Certified bond orders and charges of a C₁₂H₁₀ dication with one square and one pentagon in the Hubbard model

The neutral parent is C₁₂H₁₀, with the SMILES [CH2]C1=CC(=C2C(=C)C=C2[CH2])C=C1. Its 12 carbons, numbered in that order, have one π orbital each, and the 13 bonds are 1–2–…–7, 8–9–10, 11–12, 2–12, 4–11, 5–9 and 6–8. The Hamiltonian is H = −t Σ hᵢⱼ + U Σ nᵢ↑nᵢ↓, where hᵢⱼ = Σσ (c†ᵢσ cⱼσ + h.c.) hops along a bond. Here t = 1 and U = 6, so energies are in units of t.

Consider the lowest state of this finite lattice model with 10 π electrons and total spin S = Sᶻ = 0, or the equal mixture if there are several. We bound its expectation values of 12 local operators X, such as h₆₇, n₁₂, n₇↑n₇↓ and S₁₁·S₁₂. A bond's order is ⟨hᵢⱼ⟩/2.

Bounds are rounded outwards (lower ones down, upper ones up, after a tiny safety margin that can shift even round values). Ratios and percentages come from the printed numbers.

The Hückel levels are −2.449, −2.039, −1.120, −1, −0.691, 0 (twice), 0.386, 1, 1.646, 1.858 and 2.409, so 10 free electrons close a shell below a gap of 0.691. A Lanczos vector of spin 0 over 627,264 determinants shows that the lowest singlet has ⟨H⟩ ≤ −7.7414, against −5.9450 for the best determinant found, a correlation energy of 1.7964. So that singlet's ⟨X⟩ lies between the least and greatest values over all moments that obey its ceiling on ⟨H⟩, make ⟨A†B⟩ a positive semidefinite matrix, and have ⟨A†Z⟩ = 0 for Z = Σnᵢ − 10 and the total Sᶻ and S⁺. They are also invariant under spin rotations and the symmetry (6↔9, 7↔10). A and B run over 1, cᵢσ, nᵢ, nᵢ↑nᵢ↓, cᵢ↑cᵢ↓ and the spins Sᵢ and the families below, together with adjoints, spin-rotated images and i ↔ j.

level | added | moments | ⟨H⟩ ≥ | room under the ceiling | room/correlation energy | seconds for all X
1 | nᵢ↓cᵢ↑ on the 12 atoms | 496 | −9.7353 | 1.9939 | 111% | 4.3
2 | Sᶻᵢcⱼ↑ + S⁻ᵢcⱼ↓ on the 13 bonds | 1028 | −8.6096 | 0.8682 | 48% | 20
3 | S⁺ᵢcⱼ↓ on the 13 bonds; nᵢcⱼ↑ on the 13 bonds | 1997 | −8.5081 | 0.7667 | 43% | 110
4 | stationarity conditions, ⟨[H, A†B]⟩ = 0, true of any eigenstate, for A and B of the form cᵢ↑ or nᵢ↓cᵢ↑ | 2132 | −8.4985 | 0.7571 | 42% | 170

Each end of each interval on ⟨X⟩ has its own verified certificate.

X | free electrons | level 1 | level 2 | level 3 | level 4 | symmetry-averaged trial state
h₁₂ | 1.435 | [−1.00, 1.96] | [−0.30, 1.76] | [−0.216, 1.718] | [−0.103, 1.280] | 0.983
h₂₃ | 1.038 | [−0.99, 1.90] | [−0.42, 1.62] | [−0.319, 1.575] | [−0.236, 1.467] | 0.728
h₂,₁₂ | 0.851 | [−0.99, 1.88] | [−0.43, 1.62] | [−0.329, 1.577] | [−0.221, 1.444] | 0.635
h₅₆ | 0.756 | [−0.47, 1.37] | [−0.04, 1.22] | [0.016, 1.192] | [0.065, 1.132] | 0.598
h₆₇ | 1.482 | [−0.36, 1.78] | [0.10, 1.56] | [0.175, 1.529] | [0.230, 1.244] | 1.020
h₆₇ − h₅₆ | 0.726 | [−1.36, 1.84] | [−0.80, 1.29] | [−0.714, 1.219] | [−0.609, 1.076] | 0.422
n₈ | 0.514 | [0.00, 1.43] | [0.13, 1.22] | [0.172, 1.189] | [0.288, 1.072] | 0.760
n₁₂ | 1.056 | [0.00, 1.45] | [0.18, 1.25] | [0.236, 1.222] | [0.346, 1.084] | 0.919
n₂↑n₂↓ | 0.266 | [−0.01, 0.49] | [−0.01, 0.29] | [−0.001, 0.274] | [−0.001, 0.190] | 0.056
n₇↑n₇↓ | 0.099 | [−0.01, 0.25] | [−0.001, 0.151] | [−0.001, 0.140] | [0.000, 0.098] | 0.020
S₅·S₆ | −0.054 | [−0.73, 0.73] | [−0.52, 0.19] | [−0.435, 0.175] | [−0.431, 0.172] | −0.075
S₁₁·S₁₂ | −0.252 | [−0.76, 0.76] | [−0.74, 0.25] | [−0.728, 0.237] | [−0.699, 0.231] | −0.457

Level 4 proves that the interaction lowers ⟨n₇↑n₇↓⟩. No level proves that bond 6–7 has a higher order than 5–6, that the interaction lowers ⟨S₁₁·S₁₂⟩, that atom 12 has a positive π charge or that atom 8 has a positive π charge, as in the trial state. Subtracting level 4's intervals of h₆₇ and h₅₆ would give [−0.902, 1.179], 1.24 times as wide as bounding the difference itself. Stationarity narrows the intervals by 1% for S₅·S₆ up to 31% for n₂↑n₂↓.

A worse trial state raises the ceiling. At level 3 the interval for h₅₆ then grows like this:

ceiling raised by | room | interval | width/√room
0 | 0.7667 | [0.016, 1.192] | 1.3
0.8 | 1.5667 | [−0.329, 1.336] | 1.3
2 | 2.7667 | [−0.692, 1.412] | 1.3
10 | 10.7667 | [−1.415, 1.415] | 0.86

From the first row to the third, the width goes as the room to the power 0.45, near the ½ expected if the least energy at fixed ⟨X⟩ is quadratic in ⟨X⟩.